A one-dimensional cluster A₃B₂ with contact forces

The real line holds three bosons A of mass 4 and two bosons B of mass 1. H = Σpᵢ²/2mᵢ + Σgᵢⱼδ(xᵢ − xⱼ) over ten pairs (ħ = 1), where g(AA) = 0, g(AB) = −1 and g(BB) = −4. Is A₃B₂ stable, and where is the bottom E of its spectrum?

Decimal bounds, including those on the margin of stability, are rounded outwards (lower ones down, upper ones up). Percentages come from the printed bounds.

A pair of reduced mass μ has the cusp exp(−κ|x|), with κ = −μg: κ(AA) = 0 × 2 = 0, κ(AB) = 1 × 4/5 = 4/5 and κ(BB) = 4 × 1/2 = 2. So AB is bound at −½ × 4/5 × 1 = −2/5 and B₂ is bound at −½ × 2 × 4 = −4.

Hall–Post: the internal kinetic energy is the sum of the pairs' relative ones with weights (mᵢ + mⱼ)/14, and each weight divides that pair's energy. That gives E ≥ −6 × (2/5)/(5/14) − 4/(1/7) = −868/25 = −34.7200.

Barta: E is at least the least Hψ/ψ of any positive ψ. The product ψ of the ten cusps cancels every δ, and decays in each gap at the rate a = Σκ of the pairs spanning it. With vᵢ = −∂ᵢ ln ψ/mᵢ, the six orderings up to reflection have
ordering | a | v | Hψ/ψ = −Σ½mv² | probability
AAABB | 8/5, 16/5, 24/5, 22/5 | −2/5, −2/5, −2/5, 2/5, 22/5 | −8/25 − 8/25 − 8/25 − 2/25 − 242/25 = −268/25 | 0.1405
AABAB | 8/5, 16/5, 22/5, 22/5 | −2/5, −2/5, −6/5, 0, 22/5 | −8/25 − 8/25 − 18/25 − 242/25 = −276/25 | 0.1532
AABBA | 8/5, 16/5, 22/5, 8/5 | −2/5, −2/5, −6/5, 14/5, 2/5 | −8/25 − 8/25 − 18/25 − 98/25 − 8/25 = −28/5 | 0.4214
ABAAB | 8/5, 22/5, 22/5, 22/5 | −2/5, −14/5, 0, 0, 22/5 | −8/25 − 98/25 − 242/25 = −348/25 | 0.1114
ABABA | 8/5, 22/5, 22/5, 8/5 | −2/5, −14/5, 0, 14/5, 2/5 | −8/25 − 98/25 − 98/25 − 8/25 = −212/25 | 0.1532
BAAAB | 22/5, 22/5, 22/5, 22/5 | −22/5, 0, 0, 0, 22/5 | −242/25 − 242/25 = −484/25 | 0.0203
The least value, in BAAAB, proves E ≥ −484/25 = −19.3600. The probabilities go as 1/Πa, halved for ABABA and BAAAB with no separate mirror image, and averaging with their unrounded values gives E ≤ −44/5 = −8.8000.

The v need not be a gradient. Squaring ∂ᵢ + mᵢvᵢ proves E ≥ −max Σ½mv² whenever the separation speeds of two neighbours, before and after their exchange, add up to at least −2g: 0 for AA, 2 for AB and 8 for BB. The optimum rounds to this, with v reversed and negated in mirror images.
ordering | v | Σ½mv²
AAABB | −0.38, −0.38, −0.38, 0.31, 4.31 | 10.2025
AABAB | −0.61, −0.61, −0.86, 0.45, 3.99 | 10.22325
AABBA | −0.8, −0.8, −1.23, 2.77, 1.23 | 10.1787
ABAAB | −0.84, −2.03, 0.22, 0.22, 3.61 | 10.1813
ABABA | −1.04, −2.43, 0, 2.43, 1.04 | 10.2313
BAAAB | −3.19, 0, 0, 0, 3.19 | 10.1761
In AAABB, for instance, AA has 2 × 0 = 0, AB has 0.69 + 1.31 = 2 with AABAB and BB has 2 × 4 = 8. Hence E ≥ −10.2313.

For an upper bound, let the rate in a gap depend freely on the two groups that it separates: a = 3 for A–A₂B₂, 4 for B–A₃B, 4.6 for A₂–AB₂, 5.5 for AB–A₂B and 4.7 for B₂–A₃.
ordering | probability, rounded to sum to 1 | v | Σ½mv² | contacts Σga
AAABB | 0.2245 | −0.75, −0.4, −0.025, 0.7, 4 | 9.691 | −4.7 − 16 = −20.7
AABAB | 0.1919 | −0.75, −0.4, −0.9, 0.375, 4 | 10.13 | −4.6 − 5.5 − 4 = −14.1
AABBA | 0.2559 | −0.75, −0.4, −0.9, 2.5, 0.75 | 6.100 | −4.6 − 22 − 3 = −29.6
ABAAB | 0.1605 | −0.75, −2.5, 0, 0.375, 4 | 12.53 | −3 − 5.5 − 4 = −12.5
ABABA | 0.1070 | −0.75, −2.5, 0, 2.5, 0.75 | 8.500 | −3 − 5.5 − 5.5 − 3 = −17
BAAAB | 0.0602 | −4, −0.375, 0, 0.375, 4 | 16.56 | −4 − 4 = −8
The unrounded entries give E ≤ −9.6356, and sums of 3, 8 and 24 such functions, with identical particles told apart and then symmetrized, give −9.6869, −9.7762 and −9.8218 (3.2 s).

Against E ≤ −9.8218, relative gaps are 253% for Hall–Post, 97% for Barta and 3.8% for the unrounded v, whose bound is −10.1985 (9 ms). Uncertified, the optimum's multipliers (and the trial state) give probability 0.167 (0.230) to AABBA, 0.258 (0.227) to AAABB and 0.206 (0.197) to AABAB, the trial state's three likeliest orderings, while ⟨δ⟩ is 1.24 (1.42) for AA, 1.80 (1.70) for AB and 2.39 (2.35) for BB.

The same bound on the fragments gives thresholds of at least −7.8384 for A + A₂B₂, at least −5.7232 for A₂ + AB₂, −4 for B₂ + A₃, at least −1.7186 for B + A₃B and at least −1.4001 for AB + A₂B. So A₃B₂ is stable, by at least 1.9834, or about 20% of |E|.